Raising a lower bound with batches of operators: three empty orbitals and three lone pairs of MgSe at 4.40 Å

MgSe, with its nuclei 4.40 Å apart along z. We keep 6 electrons in 6 localized RHF/def2-SVP orbitals, and freeze the other 40. Filled in the mean field: 1 = px(Se), 2 = py(Se), 3 = s(Mg). Empty: 4 = pz(Se), 5 = px(Mg), 6 = pz(Mg).

Let a_p and b_p remove an up and a down electron from orbital p, and E_pq = a_p†a_q + b_p†b_q. Then H = Σ h_pq E_pq + ½ Σ (pq|rs) (E_pq E_rs − δ_qr E_ps) is defined by these rounded integrals, with h_pq = h_qp and (pq|rs) = (qp|rs) = (rs|pq). Any others are set to zero. That can drop small repulsion integrals, apart from their mean field, which we add to h. With that and the rounding, this H is only a model of the active space. Energies are in millihartree.
h11 = −1759, h22 = −1759, h33 = −1044, h44 = −1749, h55 = −839, h66 = −886, h15 = 19, h34 = 135, h36 = −110, h46 = 9
(11|11) = 425, (11|22) = 376, (11|33) = 127, (11|44) = 372, (11|55) = 113, (11|66) = 124, (22|22) = 425, (22|33) = 127, (22|44) = 372, (22|55) = 113, (22|66) = 124, (33|33) = 270, (33|44) = 139, (33|55) = 250, (33|66) = 253, (44|44) = 414, (44|55) = 122, (44|66) = 135, (55|55) = 256, (55|66) = 228, (66|66) = 259
(12|12) = 24, (14|14) = 24, (24|24) = 24, (34|34) = 14, (35|35) = 53, (36|36) = 56, (45|45) = 2, (46|46) = 2, (56|56) = 15
(11|15) = −9, (11|34) = −42, (11|36) = 26, (11|46) = 5, (22|15) = −7, (22|34) = −42, (22|36) = 26, (22|46) = 5, (33|15) = 2, (33|34) = 25, (33|36) = 4, (44|15) = −7, (44|34) = −47, (44|36) = 29, (44|46) = 6, (55|15) = 3, (55|34) = 25, (66|15) = 2, (66|34) = 21, (66|36) = −4
(13|14) = −4, (15|34) = 2, (23|24) = −4, (34|36) = −4, (35|45) = 10, (36|46) = 6

E₀ is the lowest energy of this finite-basis H for 6 electrons with total spin 0. ⟨H⟩ is linear in the moments γ_pq = ⟨E_pq⟩ and Γ(pq|rs) = ⟨E_pq E_rs⟩ − δ_qr γ_ps, the spin-free one- and two-electron reduced density matrices (RDMs). As H is real, we can take the state to be real, with γ_pq = γ_qp and Γ(pq|rs) = Γ(rs|pq) = Γ(qp|sr). Minimizing ⟨H⟩ over all values of the moments that meet a chosen set of necessary conditions is a semidefinite program, and gives a lower bound (the variational 2-RDM method, or bootstrap).

Our operators are the excitations E_pq, the triplet excitations M_pq = √6 b_p†a_q, the singlet pairs S_pq = b_q a_p + b_p a_q, the triplet pairs T_pq = √6 a_q a_p, the hole pairs S† and T†, and c_p = √2 a_p and c†. The square roots only clear fractions. Averaging a state over all directions of its spin leaves γ and Γ unchanged, so we always do so, for trial states too. Then γ and Γ determine the averages of our operators' products.

The N-representability conditions that we impose are:
- Sum rules, two for the number of electrons and one for the total spin: Σ γ_pp = 6, Σ_r Γ(pq|rr) = 5γ_pq and Σ_r Γ(pr|rq) = −γ_pq.
- Box bounds: 0 ≤ γ_pp ≤ 2, 0 ≤ Γ(pp|qq) ≤ 4, and any other γ is within ±1 and Γ within ±2.
- ⟨A†A⟩ ≥ 0 for each single operator A above.
- The square O†O has ⟨O†O⟩ ≥ 0 for every real combination O of the operators in a chosen basis, so that their moment matrix ⟨A†B⟩ is positive semidefinite. It has a block for each type of operator, and the constant 1 counts as type E. Complete blocks give the P (S, T), Q (S†, T†) and G (E, M) conditions.

This H is small enough to diagonalize, so we do that first. To make a trial state, we take the main kets of the exact lowest state, and optimize and round their amplitudes. This trial state, which we don't normalize, gives an upper bound. In its kets, pq creates the singlet pair a_p†b_q† + a_q†b_p†, and pp creates a_p†b_p†.
ψ = 50|11 22 33⟩ − 22|11 33 44⟩ − 22|22 33 44⟩ − 9|11 22 66⟩ − 8|11 22 55⟩ + 4|11 44 55⟩ + 4|11 44 66⟩ + 4|22 44 55⟩ + 4|22 44 66⟩ + 2|11 22 46⟩ + 2|11 33 46⟩ + 2|22 33 46⟩ − |11 34 55⟩ − |15 22 34⟩ − |22 34 55⟩
Its energy is U ≈ −5572.527, and its correlation energy, counted from its first ket, is 41. The orbitals hold 1.72, 1.72, 1.88, 0.57, 0.06 and 0.07 electrons, each rounded separately. By the gap we mean U minus the lower bound, and by a gain or loss a rise or fall of the lower bound. We also solve with complete blocks beforehand, and use that bound and E₀ to judge our progress and decide when to stop.

We start with these operators in the basis:
Complete blocks: E, M
The bound is then −5626.7.

For a large molecule, one solve for each operator is too slow, so here we add batches of up to 5. A candidate is an operator or small group that would give its block a negative eigenvalue at the minimizer, and its square is that of the lowest eigenvector. In each round we shortlist up to 80 candidates, by cheap estimates that use ψ. Choices are made before rounding, and ties or very near ties are broken arbitrarily. Gains, losses and computed bounds follow from the rounded gaps, so a very small gain or loss shows as zero. Moments, matrix entries, weights and other diagnostics are each rounded from unrounded values, so they can disagree in the last digits, or show as zero when small. Numbers are computed in floating point unless they are called proved. Proved bounds are rounded outwards, and the windows between them come from the printed numbers, as do percentages. By the minimizer we mean the optimal moments, taken near their analytic centre if they aren't unique.

If a square averages to −v at the minimizer, forcing it up to zero should raise the bound by about kv²/2, where k is its stiffness. A new operator often gains more than that, since it allows other squares too. One extra solve gives the stiffness of every square: 1/k = gᵀ(∇²Φ)⁻¹g, where g is the gradient of that average with respect to the independent moments, and Φ = −μ Σ log det is the interior-point solver's barrier, summed over the blocks and scalar inequalities, at the central path's point with μ = gap/200.

Candidates can overlap, if they push the minimizer the same way. With C_ij = g_iᵀ(∇²Φ)⁻¹g_j, the overlap of two is C_ij/√(C_ii C_jj), and a batch's joint estimate is the maximum of w·v − wᵀCw/2 over weights w ≥ 0. We fill batches in several ways: by violation per operator, by estimate per operator, by whatever adds most to the joint estimate per operator, and by estimate within each of the two most promising blocks, if that gives a full batch that is new. To offset the factors √6, we divide the violations in blocks M, T and T† by 3 before comparing them. We then solve again for each batch and keep the best. The gains of single candidates and pairs are shown only for comparison, and the pairs are mostly those with the lowest and highest overlaps.

The dual solution is a certificate: it writes ⟨H⟩ as the bound plus nonnegative terms, such as weighted squares. A term's slack is its value in ψ, so the slacks add up to the gap and show where the bound, or ψ, falls short. In a tight certificate, an operator's square can therefore have a large weight only if the operator nearly annihilates ψ. A certificate's split into squares isn't unique, so squares that we quote in different places can come from different splits.

Round 1. The gap is 54.2.
Slack in each block or other part of the certificate, leaving out any that rounds to zero: box bounds 1, single operators 1, E 24, M 28.
The candidates in any of the batches:
add | lowest eigenvector of the enlarged matrix | eigenvalue −v | eigenvector's square in ψ | k | kv²/2 | gain
S33, S66 | 0.9 S66 + 0.3 S33 | −0.28 | 0.082 | 120 | 4.7 | 5.7
S11†, S22†, S44† | 0.6 S22† + 0.6 S11† + 0.5 S44† | −1.5 | 0.02 | 93 | 105 | 21.0
S33†, S66† | S33† + 0.2 S66† | −0.089 | 0.12 | 30 | 0.1 | 0.2
T34, T36 | T36 + 0.2 T34 | −0.051 | 0.023 | 55 | 0.1 | 0.4
Some pairs of them:
one | other | overlap | gain from both
S33, S66 | S11†, S22†, S44† | 0.02 | 26.3
S33, S66 | S33†, S66† | 0.14 | 5.9
S33, S66 | T34, T36 | 0.30 | 5.7
S11†, S22†, S44† | T34, T36 | −0.31 | 21.7
The batches:
filled by | candidates | sum of estimates | joint estimate | gain
most violated | S11†, S22†, S44†; S33, S66 | 109.7 | 103 | 26.3
highest estimates | S11†, S22†, S44†; S33, S66 | 109.7 | 103 | 26.3
best joint estimate | S11†, S22†, S44†; T34, T36 | 105.1 | 112 | 21.7
block S† only | S11†, S22†, S44†; S33†, S66† | 105.1 | 100 | 21.6
We keep S33, S66, S11†, S22† and S44†. To see why S66 and S33 go together, note that S66|11 22 66⟩ = S33|11 22 33⟩. These kets have amplitudes −9 and 50 in ψ, so they cancel in S66 + 0.18 S33. Its square averages to 0.0006 in ψ, against 0.12 for S66 alone. The new certificate has S33 in the square of S66 + 0.23 S33, with weight 39, and its cross terms with S33 supply 35 of the coefficient 56 of Γ(36|36) in ⟨H⟩.

Round 2. The gap is 27.87.
Terms with most slack, taking at most one from each block: the square of E11 + E22 + 0.98 E44 − 4.19 + … with weight 191 has 15; the square of M66 − 0.58 M46 − 0.35 M55 + 0.3 M64 + … with weight 6.2 has 3.6.
The candidates in any of the batches:
add | eigenvector | −v | in ψ | k | kv²/2 | gain
S34 | S66 + 0.2 S33 + 0.2 S34 | −0.059 | 0.038 | 200 | 0.35 | 0.81
S36 | 0.7 S36 − 0.7 S66 − 0.1 S33 | −0.056 | 0.0026 | 250 | 0.39 | 0.66
S44 | S66 + 0.2 S33 + 0.07 S44 | −0.014 | 0.014 | 480 | 0.05 | 0.14
S46 | S66 + 0.2 S33 − 0.2 S46 | −0.0070 | 0.0063 | 420 | 0.01 | 0.07
S55 | 0.8 S55 + 0.4 S66 + 0.3 S33 | −0.30 | 0.050 | 70 | 3.2 | 5.03
S33† | 0.7 S11† − 0.7 S33† + 0.2 S22† + 0.1 S44† | −0.19 | 0.29 | 7.1 | 0.13 | 0.12
S34† | 0.7 S34† − 0.5 S11† − 0.5 S22† − 0.2 S44† | −0.81 | 0.17 | 28 | 9.2 | 5.18
S36† | 0.5 S22† + 0.5 S11† + 0.5 S44† + 0.5 S36† | −0.12 | 0.026 | 53 | 0.38 | 0.57
S46† | 0.8 S22† + 0.6 S44† − 0.1 S11† − 0.06 S46† | −0.0016 | 0.21 | 7.6 | <0.01 | 0.01
S55† | 0.7 S11† + 0.6 S22† + 0.5 S44† + 0.023 S55† | −0.0018 | 0.023 | 700 | <0.01 | 0.01
S66† | 0.8 S22† + 0.6 S44† + 0.04 S66† + … | −0.0045 | 0.18 | 13 | <0.01 | 0.03
Some pairs of them:
one | other | overlap | gain from both
S34 | S46 | −0.12 | 0.95
S44 | S46 | 0.59 | 0.16
S44 | S36† | −0.32 | 0.99
S46† | S66† | 0.99 | 0.05
The batches:
filled by | candidates | sum of estimates | joint estimate | gain
most violated | S34†; S55; S33†; S36†; S34 | 13.26 | 11 | 12.53
highest estimates | S34†; S55; S36; S36†; S34 | 13.52 | 12 | 12.58
best joint estimate | S34†; S55; S36; S46†; S44 | 12.84 | 12 | 10.84
block S† only | S34†; S36†; S33†; S55†; S66† | 9.71 | 10 | 7.74
block S only | S55; S36; S34; S44; S46 | 4.00 | 4.1 | 9.29
We keep S34, S36, S55, S34† and S36†. The new certificate has S34 in the square of S36 + 0.78 S55 + 0.44 S66 + 0.22 S34 + …, with weight 27, and its cross terms with S34 supply 11 of the coefficient 12 of Γ(36|46) in ⟨H⟩.

Round 3. The gap is 15.29.
Terms with most slack: the square of E11 + E22 + 0.94 E44 − 3.88 + … with weight 141 has 7.3; the square of S33† with weight 9.2 has 2.2.
The candidates in any of the batches:
add | eigenvector | −v | in ψ | k | kv²/2 | gain
S11 | 0.9 S55 − 0.3 S36 + 0.2 S33 + 0.03 S11 + … | −0.0032 | 0.010 | 630 | <0.01 | 0.01
S15 | 0.8 S55 − 0.5 S66 + 0.3 S15 + 0.1 S36 + … | −0.0054 | 0.0061 | 350 | 0.01 | 0.04
S22 | 0.8 S66 + 0.5 S55 + 0.3 S33 + 0.08 S22 + … | −0.014 | 0.038 | 99 | 0.01 | 0.02
S44 | 0.8 S66 + 0.4 S55 + 0.3 S33 + 0.2 S44 + … | −0.10 | 0.088 | 64 | 0.32 | 0.91
S46 | 0.6 S55 + 0.6 S66 − 0.5 S46 + 0.3 S33 + … | −0.034 | 0.016 | 99 | 0.06 | 0.17
S15† | 0.8 S11† + 0.4 S44† − 0.3 S15† + 0.2 S22† + … | −0.043 | 0.044 | 16 | 0.01 | 0.09
S33† | 0.7 S33† + 0.5 S22† + 0.4 S44† + 0.06 S11† + … | −0.72 | 0.22 | 1.0 | 0.26 | 0.96
S46† | 0.8 S22† + 0.5 S44† + 0.2 S11† − 0.2 S46† + … | −0.032 | 0.062 | 23 | 0.01 | 0.07
S55† | 0.9 S11† + 0.4 S44† + 0.2 S22† + 0.03 S55† + … | −0.0035 | 0.021 | 21 | <0.01 | 0.01
S66† | 0.7 S22† + 0.6 S44† + 0.3 S11† + 0.05 S66† + … | −0.0086 | 0.057 | 87 | <0.01 | 0.03
T14, T56 | T56 − 0.07 T14 | −0.012 | 0.0044 | 310 | 0.02 | 0.06
Some pairs of them:
one | other | overlap | gain from both
S15 | S33† | 0.00 | 0.98
S15 | T14, T56 | −0.10 | 0.11
S15† | S55† | 0.82 | 0.09
S46† | S66† | 0.77 | 0.10
The batches:
filled by | candidates | sum of estimates | joint estimate | gain
most violated | S33†; S44; S15†; S46; S46† | 0.66 | 0.52 | 2.10
highest estimates | S44; S33†; S46; S15†; S46† | 0.66 | 0.52 | 2.10
best joint estimate | S44; S33†; T14, T56; S15 | 0.61 | 0.56 | 1.74
block S only | S44; S46; S22; S15; S11 | 0.40 | 0.31 | 1.11
block S† only | S33†; S15†; S46†; S66†; S55† | 0.28 | 0.27 | 5.51
We keep S15†, S33†, S46†, S55† and S66†. Note that S33†|11 22 55⟩ = S55†|11 22 33⟩. These kets have amplitudes −8 and 50 in ψ, so they cancel in S33† + 0.16 S55†. Its square averages to 0.13 in ψ, against 0.23 for S33† alone. The new certificate has S55† in the square of S33† + 0.2 S34† + 0.17 S66† + 0.16 S55† + …, with weight 26, and its cross terms with S55† supply 17 of the coefficient 53 of Γ(35|35) in ⟨H⟩.

Round 4. The gap is 9.78.
The candidates in any of the batches:
add | eigenvector | −v | in ψ | k | kv²/2 | gain
S11 | 0.7 S66 − 0.7 S55 + 0.3 S36 − 0.05 S11 + … | −0.0055 | 0.0087 | 610 | 0.01 | 0.03
S35, S45 | 0.8 S35 + 0.6 S45 | −0.056 | 0.0037 | 330 | 0.52 | 0.98
S44 | 0.9 S66 + 0.3 S36 + 0.2 S33 + 0.1 S44 + … | −0.029 | 0.033 | 410 | 0.17 | 0.35
S46 | 0.6 S55 + 0.6 S66 − 0.4 S36 − 0.2 S46 + … | −0.0047 | 0.013 | 750 | 0.01 | 0.04
T14†, T16† | T14† − 0.2 T16† | −0.050 | 0.013 | 10 | 0.01 | 0.01
T14†, T16†, T35† | T14† − 0.2 T16† + 0.2 T35† | −0.077 | 0.018 | 10 | 0.03 | 0.01
T23†, T24† | 0.9 T23† − 0.4 T24† | −0.042 | 0.040 | 3.4 | <0.01 | 0.00
Some pairs of them:
one | other | overlap | gain from both
S35, S45 | S46 | −0.15 | 1.13
S44 | S46 | 0.44 | 0.65
S44 | T14†, T16†, T35† | 0.00 | 0.36
T14†, T16† | T23†, T24† | 0.44 | 0.01
The batches:
filled by | candidates | sum of estimates | joint estimate | gain
most violated | S44; S35, S45; T14†, T16† | 0.70 | 0.79 | 1.33
highest estimates | S35, S45; S44; S11; S46 | 0.71 | 0.76 | 1.78
best joint estimate | S35, S45; S44; T14†, T16† | 0.70 | 0.79 | 1.33
block T† only | T14†, T16†, T35†; T23†, T24† | 0.03 | 0.03 | 0.01
We keep S11, S35, S44, S45 and S46.

With 20 operators added, the bound is −5580.53 and the gap is 8.00. We stop here, because little is left to gain in this way.

To judge what completing one block would gain, we can add up kv²/2 over the negative eigenvectors that it would have at the last minimizer:
block | lowest eigenvalue | Σ kv²/2 | gain
S | −0.027 | 0.10 | 0.41
S† | −0.15 | 0.04 | 0.03
T | −0.038 | 0.12 | 0.29
T† | −0.063 | 0.02 | 0.21
Completing every block, which gives all of P, Q and G, would leave a gap of 7.19. Adding the T1 and T2 conditions as well, ⟨O†O + OO†⟩ ≥ 0 for every cubic O, would leave 1.649.

The sum-of-squares certificate for the conditions that we chose, rounded to rational numbers and verified in exact arithmetic, proves E₀ ≥ −5580.53. These are some of its main squares:
weight | operator | slack
152 | E11 + E22 + 0.97 E44 − 4.12 + … | 3.4
36 | S55 + 0.24 S33 + 0.15 S66 + 0.11 S34 + … | 0.4
28 | S33† + 0.35 S34† + 0.18 S66† + 0.15 S55† + … | 1.0
22 | E36 + 0.2 E63 + 0.16 E44 − 0.44 + … | 0.7
19 | S66 + 0.26 S46 + 0.23 S33 + 0.11 S44 + … | 0.4
6.2 | S11† + 0.97 S22† + 0.94 S44† − 0.32 S34† + … | 0.2
The sum E11 + E22 + E44 counts the electrons in px(Se), py(Se) and pz(Se) together, and that number fluctuates much less than its parts: its variance is 0.0075 in ψ, against 0.49 for E11 alone.
Note that S55|11 22 55⟩ = S33|11 22 33⟩. These kets have amplitudes −8 and 50 in ψ, so they cancel in S55 + 0.16 S33. Its square averages to 0.0053 in ψ, against 0.11 for S55 alone.
Note that S33†|11 22 66⟩ = S66†|11 22 33⟩. These kets have amplitudes −9 and 50 in ψ, so they cancel in S33† + 0.18 S66†. Its square averages to 0.12 in ψ, against 0.23 for S33† alone.

With the trial state, we have proved −5580.53 ≤ E₀ ≤ −5572.52, a window of 8.01, or 20% of ψ's correlation energy. Our earlier diagonalization gave E₀ ≈ −5573.59, so the lower bound is off by 6.94 and the upper by 1.07.